Two qubits with YY coupling, and two modes with transverse and longitudinal coupling

With Pauli matrices X, Y, Z and untruncated oscillators a and b, in units of a's quantum,
H = Z₁ + 2Z₂ − 0.5Y₁Y₂ + a†a + 1.5b†b + 0.5(X₁ + X₂)(a + a†) + 0.3Z₂(b + b†).
Bound the ground energy E from below, by sums of squares and by constraints on the ground state's moments.

Bounds are rounded outwards (lower ones down, upper ones up). Gaps and percentages come from the printed numbers, unless stated otherwise.

H is real and commutes with Z₁Z₂(−1)^(a†a). A Ritz state with up to 8 quanta gives E ≤ −3.24962932, which is S ≈ 0.208 below the uncoupled level at −3.0414. Dropping the squares A†A with A = 0.5(X₁ + X₂) + a and 1.5A†A with A = 0.2Z₂ + b leaves −0.56 + Z₁ + 2Z₂ − 0.5(X₁X₂ + Y₁Y₂), so E ≥ −3.5600, a gap of 1.5 S.

Any other squares A†A may be dropped too, if what remains acts on the qubits alone. Letting A combine a, a†, b, b† and qubit operators of the same symmetry gives −3.2567, closing 98% of that gap. Further terms in A, the best pair first, with the runners-up in brackets:
X₁X₂a and X₁X₂a†: −3.2531, 99% closed (in their place, the pair with Z₁a would reach about −3.2533 and that with Z₁Z₂a −3.2535).
iY₂b and iY₂b†: −3.2512, 99% closed (in their place, the pair with X₁Z₂b would reach about −3.2512 and that with iY₂a −3.2513).
X₂b and X₂b†: −3.24992, 99.9% closed (in their place, the pair with Z₁X₂b would reach about −3.25007 and that with iZ₁Y₂b −3.25009).

Pruned and rounded, such a certificate is H = R + Σ Qᵢⱼvᵢ†vⱼ, with Q positive semidefinite and given by its lower triangle:
v = (X₁, X₂, iY₂, iY₁Z₂, iZ₁Y₂, a, a†, iY₂b),
Q = [0.403; 0.302, 0.638; −0.483, −0.703, 0.969; 0.267, 0.155, −0.312, 0.207; −0.243, −0.186, 0.327, −0.181, 0.166; 0.354, 0.316, −0.291, 0.115, −0.114, 0.897; 0.146, 0.184, −0.291, 0.115, −0.114, 0, 0.103; 0, −0.3, 0, 0, 0, 0, 0, 1.499].
v = (b),
Q = [0.001].
Expanding reproduces H's terms with oscillators, here up to adjoints:
X₁a: 0.354 + 0.146 = 0.5
X₂a: 0.316 + 0.184 = 0.5
Z₂b: 0.3
a†a: 0.897 + 0.103 = 1
b†b: 1.499 + 0.001 = 1.5
iY₂a: 0.291 − 0.291 = 0
iY₁Z₂a: −0.115 + 0.115 = 0
iZ₁Y₂a: 0.114 − 0.114 = 0
What remains is R = −2.486 + 0.346Z₁ + 0.594Z₂ − 0.242X₁X₂ − 0.324Y₁Y₂ + 0.162Z₁Z₂, whose lowest eigenvalue gives E ≥ −3.268. This short version closes 94% of the first gap.

Allowing every A that is linear in the oscillators is the same as minimizing ⟨H⟩ over moments of degree 2 with all ⟨A†A⟩ ≥ 0, and gives −3.2496368. An eigenstate also has ⟨[H, O]⟩ = 0, which that optimum violates. Of the most violated cases, these four gain most, with shares from unrounded bounds:
[H, X₁X₂b] = 0.3iX₁Y₂ − 1.5X₁X₂b + 4iX₁Y₂b + 2iY₁X₂b + 0.6i(X₁Y₂b² + X₁Y₂b†b) has the mean −0.0013. Imposed alone, it closes 2.6% of what is left.
[H, Y₁Y₂b] = −0.3iY₁X₂ − 2iX₁Y₂b − 4iY₁X₂b − 1.5Y₁Y₂b + i(Y₁Z₂ab + Y₁Z₂a†b + Z₁Y₂ab + Z₁Y₂a†b) − 0.6i(Y₁X₂b² + Y₁X₂b†b) has the mean 0.0013. Imposed alone, it closes 2.6% of what is left.
[H, iY₁X₂b] = −0.3Y₁Y₂ − Z₂b + 2X₁X₂b − 1.5iY₁X₂b − 4Y₁Y₂b − Z₁X₂ab − Z₁X₂a†b − 0.6(Y₁Y₂b² + Y₁Y₂b†b) has the mean 0.0013. Imposed alone, it closes 2.3% of what is left.
[H, iX₁Y₂b] = 0.3X₁X₂ − Z₁b + 4X₁X₂b − 1.5iX₁Y₂b − 2Y₁Y₂b − X₁Z₂ab − X₁Z₂a†b + 0.6(X₁X₂b² + X₁X₂b†b) has the mean 0.0012. Imposed alone, it closes 1.8% of what is left.
A ground state has ⟨O†[H, O]⟩ ≥ 0 as well, since O cannot lower its energy. The cases that limit the fourth moments are
O = a²: ⟨X₁a†²a + X₂a†²a + 2a†²a²⟩ ≤ 0.
O = ab: ⟨0.3Z₂a†b†a + 0.5(X₁a†b†b + X₂a†b†b) + 2.5a†b†ab⟩ ≤ 0.
O = b²: ⟨0.6Z₂b†²b + 3b†²b²⟩ ≤ 0.

In the table O runs over the products whose commutator fits the degree, and ⟨Oᵢ†[H, Oⱼ]⟩ is a positive matrix.
constraints | moments | lower bound | gap/S | time
degree 2: squares | 65 | −3.2496368 | 3.6e-5 | 20 ms
and [H, O] | 65 | −3.2496332 | 1.9e-5 | 20 ms
and O†[H, O] | 65 | −3.2496332 | 1.9e-5 | 40 ms
degree 4: squares alone | 291 | −3.2496367 | 3.5e-5 | 0.1 s
and O†[H, O] for O = a², ab, b² | 291 | −3.24962950 | 8.7e-7 | 0.1 s
and [H, O] | 291 | −3.24962941 | 4.3e-7 | 0.3 s
and O†[H, O] | 291 | −3.24962935* | 1.4e-7 | 0.5 s
*Proved, but the solver was too inaccurate to tell whether these constraints give more.
Squares of degree 4 alone gain nothing beyond numerical accuracy, as their quartic terms cannot cancel. The solver's residuals are bounded with the ground state's ‖aᵏψ‖ ≤ 1 and ‖bᵏψ‖ ≤ 0.2ᵏ, which follow from taking those powers for O. Maximizing ⟨H⟩ under the last row's constraints gives E ≤ −3.2496293 with no trial state.

With ⟨H⟩ held below the Ritz bound, the sixth row encloses these moments of the equal mixture of ground states:
moment | first row's optimum (uncertified) | proved
⟨Z₁⟩ | −0.917 | [−0.9171, −0.9170]
⟨Z₂⟩ | −0.963 | [−0.9629, −0.9628]
⟨Y₁Y₂⟩ | 0.140 | [0.1403, 0.1404]
⟨X₁a⟩ | −0.224 | [−0.2240, −0.2239]
⟨X₂a⟩ | −0.140 | [−0.1405, −0.1404]
⟨Z₂b⟩ | −0.189 | [−0.1886, −0.1885]
⟨a²⟩ | 0.182 | [0.1822, 0.1823]
⟨a†a⟩ | 0.085 | [0.0849, 0.0850]
⟨b†b⟩ | 0.037 | [0.0372, 0.0373]